Consistent marginals for the spin-½ XY chain

Each site n ∈ ℤ has a spin Sₙ of length ½ (ħ = 1), and

H = Σₙ [−SˣₙSˣₙ₊₁ − 0.75 SʸₙSʸₙ₊₁].

Bound the ground-state energy per site, e, by requiring a cluster's density matrix to look translation invariant.

Gaps and percentages come from the printed, rounded numbers.

On S₁…S₄, sharing each term equally among its copies gives

K = −(1/3) (Sˣ₁Sˣ₂ + Sˣ₂Sˣ₃ + Sˣ₃Sˣ₄) − (1/4) (Sʸ₁Sʸ₂ + Sʸ₂Sʸ₃ + Sʸ₃Sʸ₄),

whose translates add up to H. The sectors of K begin at −0.32823 for even parity of the number of steps down from all spins up and −0.261 for odd. So e ≥ −0.3283 (bounds are verified and rounded outwards). Averaged over translations, the true state has the same reduced density matrix (marginal) on S₁S₂S₃ and S₂S₃S₄, and minimizing ⟨K⟩ under that condition raises the bound to −0.3125. To see what matters, each row below requires one more operator to have the same mean on all its copies in the cluster. Each was picked for its gain and simplicity, from up to 13 tried at that step.

operator | copies' means in the previous optimal density matrix | e ≥ | part of the full gain so far
SˣₙSˣₙ₊₁ | 0.23, 0.14, 0.23 | −0.3125 | 100%

The multipliers of these conditions add terms that cancel between translates. Rounded, they give the certificate

K′ = −Sˣ₂Sˣ₃ − 0.375 Sʸ₁Sʸ₂ − 0.375 Sʸ₃Sʸ₄.

The sectors of K′ begin at −0.3125 for even parity and −0.3125 for odd. So e ≥ −0.3125.

On S₁…S₅, equal shares give −0.30276, and equal marginals on S₁…S₄ and S₂…S₅ give −0.29607.

operator | copies' means in the previous optimal density matrix | e ≥ | part of the full gain so far
SˣₙSˣₙ₊₁ | 0.221, 0.179, 0.179, 0.221 | −0.29697 | 87%
SʸₙSʸₙ₊₁ | 0.142, 0.124, 0.124, 0.142 | −0.29607 | 100%

Rounded, the multipliers of these conditions give

K″ = −0.15 Sˣ₁Sˣ₂ − 0.35 Sˣ₂Sˣ₃ − 0.35 Sˣ₃Sˣ₄ − 0.15 Sˣ₄Sˣ₅ − 0.15 Sʸ₁Sʸ₂ − 0.225 Sʸ₂Sʸ₃ − 0.225 Sʸ₃Sʸ₄ − 0.15 Sʸ₄Sʸ₅.

The sectors of K″ begin at −(6 + √313)/80 ≈ −0.29615 for even parity and −(6 + √313)/80 ≈ −0.29615 for odd. So e ≥ −0.29615. The last row's −0.29607 uses the multipliers before rounding, in a separate certificate.

Matrix-product states of bond dimension χ give e ≤ −0.2851 (χ = 2), −0.2865 (χ = 4) and −0.2866 (χ = 8 to 32). The best product state found has −0.2500, so the correlation energy is about 0.0366. The table's three lower bounds impose no condition, equal means for the terms of H, and equal marginals. The gap from the third to −0.2866 is given relative to the correlation energy.

cluster | states | no condition | terms of H | marginals | gap | time
S₁S₂ | 4 | −0.4375 | −0.4375 | −0.4375 | 412% | 0.02 s
S₁S₂S₃ | 8 | −0.3125 | −0.3125 | −0.3125 | 71% | 0.02 s
S₁…S₄ | 16 | −0.3283 | −0.313 | −0.3125 | 71% | 0.02 s
S₁…S₅ | 32 | −0.30276 | −0.29607 | −0.29607 | 26% | 0.02 s
S₁…S₆ | 64 | −0.309 | −0.29607 | −0.29607 | 26% | 0.05 s
S₁…S₇ | 128 | −0.299 | −0.2911 | −0.2911 | 12% | 0.4 s

Hence −0.2911 ≤ e ≤ −0.2866. The lower bound comes from the marginals on S₁…S₇, by a separate certificate that is not printed. On S₁…S₇, operators outside H add nothing to the digits of −0.2911.

uncertified mean | optimum on 4 spins | on 7 | trial state
SˣₙSˣₙ₊₁ | 0.200 | 0.201 | 0.210
SʸₙSʸₙ₊₁ | 0.150 | 0.120 | 0.102

The optimum has entropy under 0.01 bits on S₁…S₄ but 1.00 on S₁S₂S₃, a drop that no translation-invariant state can have. On S₁…S₇ the drop is 0.29 bits.

With coefficient g on O = SʸₙSʸₙ₊₁, equal marginals within S₁…S₆ and freshly optimized trial states with χ ≤ 16 give:

g | e ≥ | e ≤ | product state | gap | ⟨O⟩ at the optimum | in the trial state
−0.375 | −0.2605 | −0.2588 | −0.2500 | 19% | 0.060 | 0.048
−0.75 | −0.29607 | −0.2866 | −0.2500 | 26% | 0.130 | 0.102
−1.125 | −0.356 | −0.340 | −0.281 | 27% | 0.181 | 0.189
−1.5 | −0.429 | −0.417 | −0.375 | 29% | 0.209 | 0.219
−2.25 | −0.5963 | −0.5906 | −0.5625 | 20% | 0.233 | 0.237